Spin conditions in density-matrix bounds: FeNH, (10e, 8o)

The model geometry, chosen for the quintet, is Cs, with these bond lengths in Å: Fe–N 1.66; N–H 1.04. Angle: H–N–Fe 124°. H is the Coulomb Hamiltonian of 10 electrons in the 8 natural orbitals of a CASSCF/cc-pVDZ solution, averaged equally over ⁵A′ and ³A″, with 12 inner orbitals (10 a′, 2 a″) kept full. This finite model is defined by its integrals in double precision, and its lower bounds say nothing about the continuum.

Orbitals (Cs labels; main atomic weights):
1 (a′): Fe 3d
2 (a′): σ(Fe–N); N 2p 68%, Fe 3d 25%
3 (a″): π(Fe–N); N 2p 66%, Fe 3d 32%
4 (a′): on Fe; Fe 4s 53%, Fe 3d 40%
5 (a″), 6 (a′): Fe 3d
7 (a″): π*(Fe–N); Fe 3d 67%, N 2p 30%
8 (a′): σ*(Fe–N); Fe 3d 35%, Fe 4s 29%, N 2p 26%

The determinant Φ with occupations |22211110⟩ and unpaired spins up lies at −1317.2764 hartree. E is H's lowest quintet eigenvalue, in millihartree (mEh) from there, and −E will be called the correlation energy. How much does each way of imposing the spin tighten the lower bound, and can the bounds order the quintet and the triplet of this H?

Energy bounds are rounded outwards (lower ones down, upper ones up). The gaps and percentages that follow come from the printed numbers.

⟨H⟩ is linear in the one- and two-electron density matrices (the moments), so its minimum under conditions that every state obeys is a lower bound, here certified in interval arithmetic. The minimizing moments are called the optimum. With annihilators a, occupations n = a†a and their total N, ⟨B†B⟩ ≥ 0 for any linear combination B of monomials aa (D), a†a† (Q) or a†a (G). For aaa (T1) or a†aa (T2), the three-electron terms cancel in ⟨B†B + BB†⟩ ≥ 0. T2′ is ⟨B†B + CC†⟩ ≥ 0, where C is of type a†aa and B adds single annihilators to it.

Full CI (215 ⁵A′ functions) gives a state Ψ with the leading weights |22211110⟩ 0.625, |21211111⟩ 0.187, |21111121⟩ 0.056, |20211112⟩ 0.050, |22201111⟩ 0.018, |22211011⟩ 0.014 and occupations 1.981, 1.614, 1.917, 0.994, 1.000, 0.996, 1.081, 0.416. Another quintet lies only about 11 mEh higher, so an optimum may resemble a mixture of states more than Ψ. Ψ proves E ≤ −137.922 and is numerically exact, so a lower bound's gap to that is its own slack. The lowest singlet (¹A″, led by |22211200⟩ 0.347, |22221100⟩ 0.168) is at most −60.5, the lowest triplet (³A″, led by |22221100⟩ 0.457, |22121110⟩ 0.131) is at most −122.874 and the lowest septet (⁷A′, led by |12211111⟩ 0.659, |12111121⟩ 0.124) is at most −108.8.

With only ⟨X(N − 10)⟩ = 0, for X = 1 or a†a, every spin is admitted. ⟨X(S_z − 2)⟩ = 0 admits every S ≥ 2. ⟨S²⟩ = 6 on spin-averaged moments admits mixtures, such as 3/5 triplet and 2/5 septet (3/5×2 + 2/5×12 = 6). Those trial states give 3/5×(−122.874) + 2/5×(−108.8) ≈ −117.2, which is above E, so this mixture does no harm. One can also fix ⟨S²⟩ together with any S_z of the quintet. In the top component, S_z = 2, which is Ψ's and has 7 ↑ and 3 ↓ electrons, ⟨S₋S₊⟩ = 6 − 2×3 = 0, so ⟨XS₊⟩ = 0 as well.

Lower bounds on E, with gaps over the correlation energy (– was not run):
imposed | moments | DQG | DQG+T1 | DQG+T1+T2′ | seconds | ⟨S²⟩ at DQG
no spin | 583 | −188.2 (36%) | −181.6 (32%) | −154.39 (12%) | 0.2/0.5/3.7 | 4.73
S², averaged | 583 | −185.9 (35%) | −179.7 (30%) | −154.28 (12%) | 0.2/0.4/3.3 | 6.00
S_z = 2 alone | 1,524 | −156.81 (14%) | −144.72 (4.9%) | – | 1.5/2.8 | 7.84
S², S_z = 0 | 1,524 | −185.8 (35%) | −179.4 (30%) | – | 1.6/2.6 | 6.00
S², S_z = 1 | 1,524 | −182.2 (32%) | −173.8 (26%) | – | 1.4/2.2 | 6.00
S², S_z = 2, S₊ | 1,524 | −147.86 (7.2%) | −142.15 (3.1%) | −138.261 (0.25%) | 1.7/3.1/24 | 6.00

The top component closes 79% of the averaged DQG gap. In a true quintet, the projection theorem gives that component's n↑, n↓ = n/2 ± 1/3 ⟨s·S⟩ for an orbital with occupation n and spin s. At the DQG optima (uncertified):
orbital | n↑, n↓ in Ψ | top component | averaged n | averaged ⟨s·S⟩ | implied n↑, n↓
1 | 0.999, 0.982 | 0.992, 0.797 | 1.367 | 0.912 | 0.988, 0.380
2 | 0.742, 0.873 | 0.786, 0.873 | 1.746 | −0.083 | 0.845, 0.901
3 | 0.998, 0.920 | 0.976, 0.887 | 1.819 | 0.016 | 0.915, 0.904
4 | 0.958, 0.036 | 0.952, 0.146 | 1.335 | 0.866 | 0.956, 0.379
5 | 0.986, 0.014 | 0.975, 0.058 | 1.203 | 1.183 | 0.996, 0.207
6 | 0.976, 0.020 | 0.975, 0.051 | 1.073 | 1.427 | 1.012, 0.061
7 | 0.993, 0.088 | 0.951, 0.103 | 0.985 | 1.349 | 0.942, 0.043
8 | 0.349, 0.067 | 0.393, 0.084 | 0.471 | 0.331 | 0.346, 0.125
No quintet has n₆↑ = 1.012.

With S_z = 2 alone, the DQG optimum breaks ⟨XS₊⟩ = 0 for X = a†₆↓a₆↑.
term of XS₊ | Ψ | that optimum
a†₁↑a†₆↓a₆↑a₁↓ | 0.000 | 0.054
a†₂↑a†₆↓a₆↑a₂↓ | −0.038 | −0.024
a†₃↑a†₆↓a₆↑a₃↓ | 0.001 | −0.002
a†₄↑a†₆↓a₆↑a₄↓ | 0.013 | 0.061
a†₅↑a†₆↓a₆↑a₅↓ | 0.010 | 0.075
n₆↓ − n₆↑n₆↓ | 0.008 | 0.080
a†₆↓a†₇↑a₇↓a₆↑ | 0.006 | 0.069
a†₆↓a†₈↑a₈↓a₆↑ | 0.000 | 0.056
sum | 0.000 | 0.369

Even in the top component, the DQG optimum violates T1, for example on orbitals 1, 5 [Fe 3d]. For B = a₅↓a₅↑a₁↓ (braces are anticommutators), {B†, B} = n₁↓n₅↑n₅↓ + (1−n₁↓)(1−n₅↑)(1−n₅↓) = 1 − n₁↓ − n₅↑ − n₅↓ + n₁↓n₅↑ + n₁↓n₅↓ + n₅↑n₅↓ has the rounded mean 0.000 in Ψ, but −0.014 in that optimum. Alone, this inequality gives E ≥ −147.62, closing 2.4% of the gap.

There too, the DQG optimum violates T2, for example on orbitals 1 [Fe 3d], 2 [σ(Fe–N)], 3 [π(Fe–N)], 7 [π*(Fe–N)] and 8 [σ*(Fe–N)]. Take B₁ = a†₃↓a₈↓a₈↑, B₂ = a†₇↓a₈↓a₂↑ and B₃ = a†₃↓a₂↑a₁↓.
rounded mean of | Ψ | DQG
{B₁†, B₁} = (1−n₃↓)n₈↑n₈↓ + n₃↓(1−n₈↑)(1−n₈↓) = n₃↓ − n₃↓n₈↑ − n₃↓n₈↓ + n₈↑n₈↓ | 0.6423 | 0.5981
{B₂†, B₂} = n₂↑(1−n₇↓)n₈↓ + (1−n₂↑)n₇↓(1−n₈↓) | 0.0501 | 0.0534
{B₃†, B₃} = n₁↓n₂↑(1−n₃↓) + (1−n₁↓)(1−n₂↑)n₃↓ | 0.0234 | 0.0008
{B₁†, B₂} = [n₈↓ + (1−n₈↓)]a†₇↓a†₈↑a₃↓a₂↑ = a†₇↓a†₈↑a₃↓a₂↑ | −0.1712 | −0.1633
{B₁†, B₃} = [(1−n₃↓) + n₃↓]a†₈↑a†₈↓a₂↑a₁↓ = a†₈↑a†₈↓a₂↑a₁↓ | −0.0057 | −0.0030
{B₂†, B₃} = −[n₂↑ + (1−n₂↑)]a†₃↓a†₈↓a₇↓a₁↓ = −a†₃↓a†₈↓a₇↓a₁↓ | 0.0018 | −0.0075
For B = B₁ + 3B₂ + 5B₃, the last column gives ⟨B†B + BB†⟩ = 0.5981 + 9×0.0534 + 25×0.0008 − 6×0.1633 − 10×0.0030 − 30×0.0075 = −0.1361, against 0.6480 in Ψ. Alone, this 3×3 block gains next to nothing.

With averaged moments, the DQG optimum violates T1, for example on orbitals 2 [σ(Fe–N)], 4 [on Fe] and 8 [σ*(Fe–N)]. Take B₁ = a₈↑a₄↓a₂↑ and B₂ = a₈↑a₄↓a₄↑.
rounded mean of | averaged Ψ | DQG
{B₁†, B₁} = n₂↑n₄↓n₈↑ + (1−n₂↑)(1−n₄↓)(1−n₈↑) = 1 − n₂↑ − n₄↓ − n₈↑ + n₂↑n₄↓ + n₂↑n₈↑ + n₄↓n₈↑ | 0.070 | 0.023
{B₂†, B₂} = n₄↑n₄↓n₈↑ + (1−n₄↑)(1−n₄↓)(1−n₈↑) | 0.013 | 0.004
{B₁†, B₂} = [n₄↓n₈↑ − (1−n₄↓)(1−n₈↑)]a†₂↑a₄↑ = −(1 − n₄↓ − n₈↑)a†₂↑a₄↑ | 0.022 | 0.034
In the last column the cross term's size exceeds the Cauchy–Schwarz limit √(0.023×0.004) = 0.010. For B = B₁ − B₂, ⟨B†B + BB†⟩ = 0.023 + 0.004 − 2×0.034 = −0.041, against 0.039 in the averaged Ψ.

The triplet is bounded with averaged moments and ⟨S²⟩ = 2. With the top component's bounds and the two trial energies, that encloses its height above the quintet.
conditions | triplet ≥ | at least | at most
DQG | −178.4 | −178.4 − (−137.922) = −40.478 | −122.874 − (−147.86) = 24.986
DQG+T1 | −172.1 | −172.1 − (−137.922) = −34.178 | −122.874 − (−142.15) = 19.276
DQG+T1+T2′ | −135.32 | −135.32 − (−137.922) = 2.602 | −122.874 − (−138.261) = 15.387
DQG+T1+T2′ proves that the quintet is the lower of the two in these orbitals, and the last rung pins the splitting to a width of 12.785, or 85% of the trial energies' difference.